Weighted cluster bounds for the two-orbital Hubbard model on the checkerboard lattice at n = 2

Spin-½ electrons move on an infinite two-dimensional lattice with sites A and B in each cell. Each site i also has a second orbital, labelled i′. Each cell's bonds, with the far end's cell offset in brackets, are of two types:
  α (sides): A–B, A–B(1,0), B–A(0,1), A–B(1,−1), with t = 1, t′ = 0.5
  β (diagonals): A–A(1,0), B–B(0,1), with t = 0.5, t′ = 0.25
Each site has six bonds.

  H = Σ_bonds [−t T_ij − t′ T_i′j′] + Σ_sites [U d_i + U₂ d_i′ + U′ n_i n_i′],

with T_ij = Σ_σ (c†_iσ c_jσ + h.c.), n_i = n_i↑ + n_i↓ and d_i = n_i↑ n_i↓. Here U = 6, U₂ = 6 and U′ = 6. There are n = 2 electrons per site, or 4 per cell, and e is the ground-state energy per site. How well do clusters of 2 to 4 sites bound e from below?

Bounds are rounded outwards (lower ones down, upper ones up), and levels are rounded down unless marked “about”. Unless stated otherwise, gaps and percentages come from the printed numbers.

Single bonds. Sharing each site's terms equally among its bonds writes H − μ Σ (n_i + n_i′), with μ = 7, as a sum of two-site operators h.
  α, 4 per cell: h = −T_12 − 0.5 T_1′2′ + (d_1 + d_1′ + d_2 + d_2′) + (n_1 n_1′ + n_2 n_2′) − (7/6)(n_1 + n_1′ + n_2 + n_2′). With N = 0 to 8 electrons the lowest levels are 0, −13/6, −11/6 − 0.5√17 ≥ −3.8949, −4.6691, −19/6 − 0.5√13 ≥ −4.9695, −4.0025, −0.5 − 0.5√17 ≥ −2.5616, −1/6 and 8/3.
  β, 2 per cell: h = −0.5 T_12 − 0.25 T_1′2′ + (d_1 + d_1′ + d_2 + d_2′) + (n_1 n_1′ + n_2 n_2′) − (7/6)(n_1 + n_1′ + n_2 + n_2′). The levels are 0, −5/3, −11/6 − 0.5√5 ≥ −2.9514, −3.5095, −3.6014, −2.8428, −0.5 − 0.5√5 ≥ −1.6181, 1/3 and 8/3.
A cell has ⟨Σ (n_i + n_i′)⟩ = 4, so e ≥ [4 × (−4.9695) + 2 × (−3.6014) + 7 × 4]/2 = 0.4596.

Upper bounds come from trial states. Uncorrelated sites, filled at random so as to minimize just the on-site terms, have energy 6. A Hartree–Fock state (local spins up to 0.47 per orbital, hardly any net spin) gives e ≤ 5.2375. Separate strips holding 2/3 of the bonds, in matrix-product states of bond dimension 120, give e ≤ 5.2721. A gap is the distance from a lower bound to 5.2375, relative to the energy 6 − 5.2375 = 0.7625 gained over the uncorrelated sites.

Anderson's clusters. Averaging a ground state over the lattice's symmetries keeps its energy and gives equivalent terms equal means. All sites are equivalent. So if a cluster operator h has the same total coefficient, for each type of term, as one cell of H − μ Σ (n_i + n_i′), then 2e − 4μ = ⟨h⟩, which is at least the lowest level λ of h over all sectors of particle number and Sᶻ. Each bound has its own best μ, and a cluster's means refer to a mixture of the lowest states of h with the right density. The table gives the lower bound on e when each total is shared equally, and when the shares are optimized. Sites are named by position, so B10 is site B of cell (1,0).
row | sites | shape | bonds | largest sector | equal weights | optimized | gap | seconds
(a) | A01 B10 A11 | triangle | 2α 1β | 400 | 3.1485 | 3.3548 | 247% | 0.5
(b) | A01 B10 A11 B11 | complete graph | 4α 2β | 4900 | 4.2297 | 4.2297 | 132% | 2

Number the sites as listed, from 1. Row (a) has bonds α 12 23, β 13. In its certificate, at μ = 9.74, h is the sum over rows of the coefficient times the average of the operators.
operators | equal share | mean at equal shares (uncertified) | optimized coefficient, rounded
d_i, total 12:
  d_1, d_3 | 2/3 | 0.05 | 5.99
  d_2 | 1/3 | 0.23 | 6.01
d_i′, total 12:
  d_1′, d_3′ | 2/3 | 0.57 | 3.65
  d_2′ | 1/3 | 0.15 | 8.35
n_i n_i′, total 12:
  n_1 n_1′, n_3 n_3′ | 2/3 | 0.62 | 4.77
  n_2 n_2′ | 1/3 | 0.72 | 7.23
n_i, total −19.48:
  n_1, n_3 | 2/3 | 0.50 | −8.8
  n_2 | 1/3 | 1.01 | −10.68
n_i′, total −19.48:
  n_1′, n_3′ | 2/3 | 1.55 | −6.99
  n_2′ | 1/3 | 0.89 | −12.49
The terms that leave no choice add −4(T_12 + T_23)/2 − 2(T_1′2′ + T_2′3′)/2 − T_13 − 0.5 T_1′3′.
With 0, 1, 2, … electrons the lowest levels are about 0.00, −12.72, −20.58, −26.83, −30.80, −32.19, −32.251, −31.88, −30.09, −27.43, −23.36, −16.66, −5.92. The proved minimum gives e ≥ [−32.2510 + 9.74 × 4]/2 = 3.3545. A separate certificate, not shown, has less rounded coefficients, and its own minimum over all particle numbers gives 3.3548. Equal weights let ⟨n_1′⟩ exceed ⟨n_2′⟩ by 0.66, and the optimum brings both to about 1.28.

Reweighting (a) gains 0.2063, or 10% of its gap at equal weights. By the unrounded bounds of separate runs, reweighting only n_i with n_i′ gives 62% of that gain, only d_i with d_i′ gives 58% and only n_i n_i′ gives 3%. Reweighting all but n_i with n_i′ gives 59%, all but d_i with d_i′ gives 64% and all but n_i n_i′ gives 65%.

The gap 1.8827 of (a) splits among the terms of H by the difference of their uncertified means:
term | coefficient per site | mean in the bound | in the best trial state | part of the gap
T_ij on α bonds | −2 | 1.2191 | 0.5395 | 1.359
T_i′j′ on α bonds | −1 | 0.9041 | 0.3133 | 0.591
T_ij on β bonds | −0.5 | 1.0405 | 0.0342 | 0.503
T_i′j′ on β bonds | −0.25 | −0.1413 | 0.0045 | −0.036
d_i | 6 | 0.1029 | 0.0826 | −0.122
d_i′ | 6 | 0.3351 | 0.0255 | −1.858
n_i n_i′ | 6 | 0.7590 | 1.0000 | 1.446

Result: 4.2297 ≤ e ≤ 5.2375, a gap of 132%. The lower bound comes from row (b), by a separate certificate that is not shown.